A moment hierarchy for spins 1/2 on a gyroelongated pentagonal bicupola

All 30 sites have spin s = 1/2. H = Σ J Sᵢ·Sⱼ over 70 bonds:
J = 1 on the path 1–2–…–20, the path 21–22–…–25, the path 26–27–…–30, 1–10, 1–11, 1–12, 1–21, 2–12, 2–13, 2–21, 3–13, 3–14, 3–22, 4–14, 4–15, 4–22, 5–15, 5–16, 5–23, 6–16, 6–17, 6–23, 7–17, 7–18, 7–24, 8–18, 8–19, 8–24, 9–19, 9–20, 9–25, 10–20, 10–25, 11–20, 11–26, 12–26, 13–27, 14–27, 15–28, 16–28, 17–29, 18–29, 19–30, 20–30, 21–25, 26–30
It has 1.1×10⁹ states and 10 site symmetries. Enclose its ground-state energy E₀.

Bounds are rounded outwards (lower ones down, upper ones up). Gaps and percentages come from the printed bounds.

Luttinger–Tisza. As a matrix, J + diag(μ) ⪰ 0 for μ = 2.88 on {1,3,5,7,9,12,14,16,18,20}, 1.92 on {2,4,6,8,10,11,13,15,17,19} and 3.21 on {21…30}. Then H + ½Σ μSᵢ² is a sum of squares, and E₀ ≥ −½Σ μ s(s+1) = −½(10×2.88×0.75 + 10×1.92×0.75 + 10×3.21×0.75) ≥ −30.038. With s² instead, unentangled states have ⟨H⟩ ≥ −10.013.

Or split H into solvable pieces and their symmetry images, and add up the minima. S(A) sums the spins on the sites A:
  0.5 S₁·S(2,10,11,12) ≥ −0.5×(1/2)×(2 + 1) = −0.75 [10 images]
  0.5 S₂₁·S(1,2,22,25) ≥ −0.5×(1/2)×(2 + 1) = −0.75 [10 images]
  0.25 S(1,2,21)² ≥ 0.25×(1/2)×(3/2) = 0.1875 [10 images]
  0.25 S(1,10,11)² ≥ 0.25×(1/2)×(3/2) = 0.1875 [10 images]
Pairs in several pieces get their full J: 2×0.5 = 1 on 1–2, 1–10, 1–11, 1–12, 1–21, 2–13, 2–21, 21–22 (and pairs equivalent by symmetry). Subtract the squares' s(s+1) terms, 15×0.75 = 11.25. So E₀ ≥ −10×0.75 − 10×0.75 + 10×0.1875 + 10×0.1875 − 11.25 = −22.5. Luttinger–Tisza's optimum would make 0.5 S₂₁·S(1,2,22,25) ≈ −1.20, below its minimum.

Singlets on 1–21, 2–12, 3–22, 4–14, 5–23, 6–16, 7–24, 8–18, 9–25, 10–20, 11–26, 13–27, 15–28, 17–29, 19–30 give E₀ ≤ −15×0.75 = −11.25.

Matrix-product states of spin 0 keeping 10, 30, 100 and 300 multiplets (28 s) certify E₀ ≤ −15.593, −16.062, −16.201 and −16.214. From below, minimize ⟨H⟩ over moments that obey ⟨O†O⟩ ≥ 0 for O in a growing span of operators, and two commutator conditions that any ground state meets. Quadratics are Sᵢ·Sⱼ, Sᵢ×Sⱼ and the symmetric traceless tensors SᵢᵃSⱼᵇ. Gaps are relative to the best trial energy, −16.214:
  the identity and the 30 spins, which is Luttinger–Tisza with the best μ (51 moments, <0.1 s): E₀ ≥ −30.021, gap 85%
  + quadratics on the 70 bonds (735 moments, 0.7 s): E₀ ≥ −17.845, gap 10%
  + ⟨[H, Sᵢ·Sⱼ×Sₖ]⟩ = 0 on connected sites, where it needs no new moments (735 moments, 0.6 s): no gain at this precision
  + ⟨[O†, [H, O]]⟩ ≥ 0 on bonds (747 moments, 0.8 s): E₀ ≥ −17.716, gap 9.3%
So −0.5906 ≤ E₀/30 ≤ −0.5404. Entanglement gains at least −10.013 + 16.214 = 6.201, and the enclosure's width, 1.502, is 24% of that.

The quadratics gain 12.176 in reaching −17.845. That bound barely changes without Sᵢ·Sⱼ, falls to −19.896 (17% of the gain lost) without Sᵢ×Sⱼ and barely changes without the tensors.

Uncertified mean ⟨Sᵢ·Sⱼ⟩ in the last relaxation (trial state in brackets), for 90 of the 435 pairs:
  distance 1: −0.070 (0.092) on 10 pairs like 1–2, −0.379 (−0.391) on 10 pairs like 1–10, −0.241 (−0.371) on 10 pairs like 1–11, −0.271 (−0.221) on 5 pairs like 1–12, −0.258 (−0.273) on 10 pairs like 1–21, −0.053 (0.171) on 5 pairs like 2–13, −0.322 (−0.382) on 10 pairs like 2–21
  distance 2: −0.078 (−0.071) on 10 pairs like 1–3
  distance 3: 0.020 (−0.052) on 10 pairs like 1–4
  distance 4: 0.015 (0.026) on 10 pairs like 1–5
The pieces' gap of 39% arises as the trial state's unrounded correlations give 0.5 S₁·S(2,10,11,12) ≈ −0.44 against −0.75, 0.5 S₂₁·S(1,2,22,25) ≈ −0.60 against −0.75, 0.25 S(1,2,21)² ≈ 0.28 against 0.1875 and 0.25 S(1,10,11)² ≈ 0.27 against 0.1875.

With ⟨H⟩ at most the trial energy, quadratics and commutators certify that in any ground state ⟨Sᵢ·Sⱼ⟩, averaged over the 5 pairs like 2–13, is in [−0.636, 0.25], which leaves its sign open. Likewise S(S+1) ≤ 33.2, so the total spin is at most 5.